A particle in a wavy disc with the harmonics 2, 3 and 6

A hard wall follows (1.5ρ cos t, ρ sin t), with ρ = 1 + 0.15 cos 2t + 0.1 cos 3t − 0.02 cos 6t. Bound the lowest eigenvalue λ of the continuum −∇² inside.

Bounds, including those on the sums u and v, are rounded outwards (lower ones down, upper ones up). Percentages come from the printed bounds.

The area is 1.524675π, so Faber–Krahn gives λ ≥ 3.793. In polar coordinates, these two sums solve −∇²ψ = k²ψ exactly, for k = 2.15 and 2.24:

u = J₀(2.15r) − 0.19 J₁(2.15r) cos θ + 0.96 J₂(2.15r) cos 2θ + 0.48 J₃(2.15r) cos 3θ + 0.45 J₄(2.15r) cos 4θ − 0.67 J₅(2.15r) cos 5θ − 4.4 J₆(2.15r) cos 6θ
v = J₀(2.24r) − 0.37 J₁(2.24r) cos θ + 0.87 J₂(2.24r) cos 2θ + 0.25 J₃(2.24r) cos 3θ + 0.21 J₄(2.24r) cos 4θ − 0.68 J₅(2.24r) cos 5θ − 3.7 J₆(2.24r) cos 6θ

Along the part of the wall that symmetry doesn't repeat, with each term rounded to four decimals and left out if that gives zero:

t | r, θ | u on the wall | v on the wall
0° | 1.845, 0.0° | −0.3991 + 0.0101 + 0.3574 + 0.2058 + 0.1243 − 0.0859 − 0.2075 = 0.0051 | −0.3851 + 0.0426 + 0.2866 + 0.1085 + 0.0631 − 0.1006 − 0.2119 = −0.1968
15° | 1.767, 10.1° | −0.4025 − 0.0025 + 0.3688 + 0.1731 + 0.0857 − 0.0466 − 0.0823 = 0.0937 | −0.3996 + 0.0182 + 0.3055 + 0.0924 + 0.0439 − 0.0549 − 0.0844 = −0.0789
30° | 1.524, 21.1° | −0.3391 − 0.0408 + 0.3416 + 0.0770 + 0.0078 + 0.0109 + 0.0473 = 0.1047 | −0.3668 − 0.0598 + 0.3023 + 0.0424 + 0.0041 + 0.0131 + 0.0491 = −0.0156
45° | 1.185, 33.7° | −0.0714 − 0.0767 + 0.1670 − 0.0208 − 0.0249 + 0.0139 + 0.0191 = 0.0062 | −0.1216 − 0.1402 + 0.1556 − 0.0118 − 0.0133 + 0.0169 + 0.0201 = −0.0943
60° | 0.922, 49.1° | 0.2338 − 0.0719 − 0.0479 − 0.0510 − 0.0142 + 0.0019 − 0.0021 = 0.0486 | 0.1861 − 0.1385 − 0.0457 − 0.0294 − 0.0077 + 0.0023 − 0.0022 = −0.0351
75° | 0.832, 68.1° | 0.3463 − 0.0412 − 0.2103 − 0.0426 + 0.0004 − 0.0026 − 0.0018 = 0.0482 | 0.3027 − 0.0803 − 0.2019 − 0.0246 + 0.0002 − 0.0032 − 0.0020 = −0.0091
90° | 0.870, 90.0° | 0.2990 − 0.3101 + 0.0120 + 0.0036 = 0.0045 | 0.2535 − 0.2969 + 0.0065 + 0.0038 = −0.0331
105° | 0.979, 111.9° | 0.1634 + 0.0402 − 0.2604 + 0.0640 + 0.0008 + 0.0056 − 0.0047 = 0.0089 | 0.1138 + 0.0768 − 0.2473 + 0.0367 + 0.0004 + 0.0069 − 0.0050 = −0.0177
120° | 1.151, 130.9° | −0.0361 + 0.0626 − 0.0607 + 0.0857 − 0.0308 − 0.0052 − 0.0073 = 0.0082 | −0.0869 + 0.1154 − 0.0567 + 0.0487 − 0.0165 − 0.0063 − 0.0077 = −0.0100
135° | 1.365, 146.3° | −0.2371 + 0.0574 + 0.1789 + 0.0274 − 0.0391 − 0.0257 + 0.0413 = 0.0031 | −0.2789 + 0.0977 + 0.1628 + 0.0153 − 0.0207 − 0.0310 + 0.0432 = −0.0116
150° | 1.524, 158.9° | −0.3391 + 0.0408 + 0.3416 − 0.0770 + 0.0078 − 0.0109 + 0.0473 = 0.0105 | −0.3668 + 0.0598 + 0.3023 − 0.0424 + 0.0041 − 0.0131 + 0.0491 = −0.0070
165° | 1.559, 169.9° | −0.3552 + 0.0373 + 0.4270 − 0.1517 + 0.0623 + 0.0288 − 0.0438 = 0.0047 | −0.3790 + 0.0513 + 0.3751 − 0.0832 + 0.0324 + 0.0344 − 0.0454 = −0.0144
180° | 1.545, 180.0° | −0.3490 + 0.0402 + 0.4574 − 0.1738 + 0.0799 + 0.0438 − 0.0856 = 0.0129 | −0.3744 + 0.0569 + 0.4031 − 0.0954 + 0.0417 + 0.0523 − 0.0889 = −0.0047

A fine grid with a bound on the second derivative proves u ≥ 0.0016 and v ≤ −0.0045 on the whole wall. As v(0) = 1, a nodal domain of v lies inside, so λ ≤ 2.24² = 5.0176. If u were negative somewhere inside, that nodal domain would have the level 2.15², and so by Faber–Krahn an area of at least 1.251π. For r ≤ 0.55, |Jₘ(x)| ≤ (x/2)ᵐ/m! gives u ≥ J₀(1.1825) − 0.300 > 0. The remaining area 1.222175π is too small. So u is positive, and by Barta λ ≥ 2.15² = 4.6225. Linear programs for the coefficients, which must leave a margin for the gaps in the grid, give:

highest order | lower | upper | gap/upper | time
0 | 1.69 | none found | – | 0.1 s
1 | 1.98 | 7.70 | 74% | 0.4 s
2 | 4.24 | 5.23 | 19% | 0.4 s
4 | 4.51 | 5.11 | 12% | 0.7 s
7 | 4.65 | 4.95 | 6.1% | 1.0 s
11 | 4.74 | 4.86 | 2.5% | 1.4 s
17 | 4.764 | 4.836 | 1.5% | 1.9 s

The best lower bound, 4.764, beats Faber–Krahn by 26%.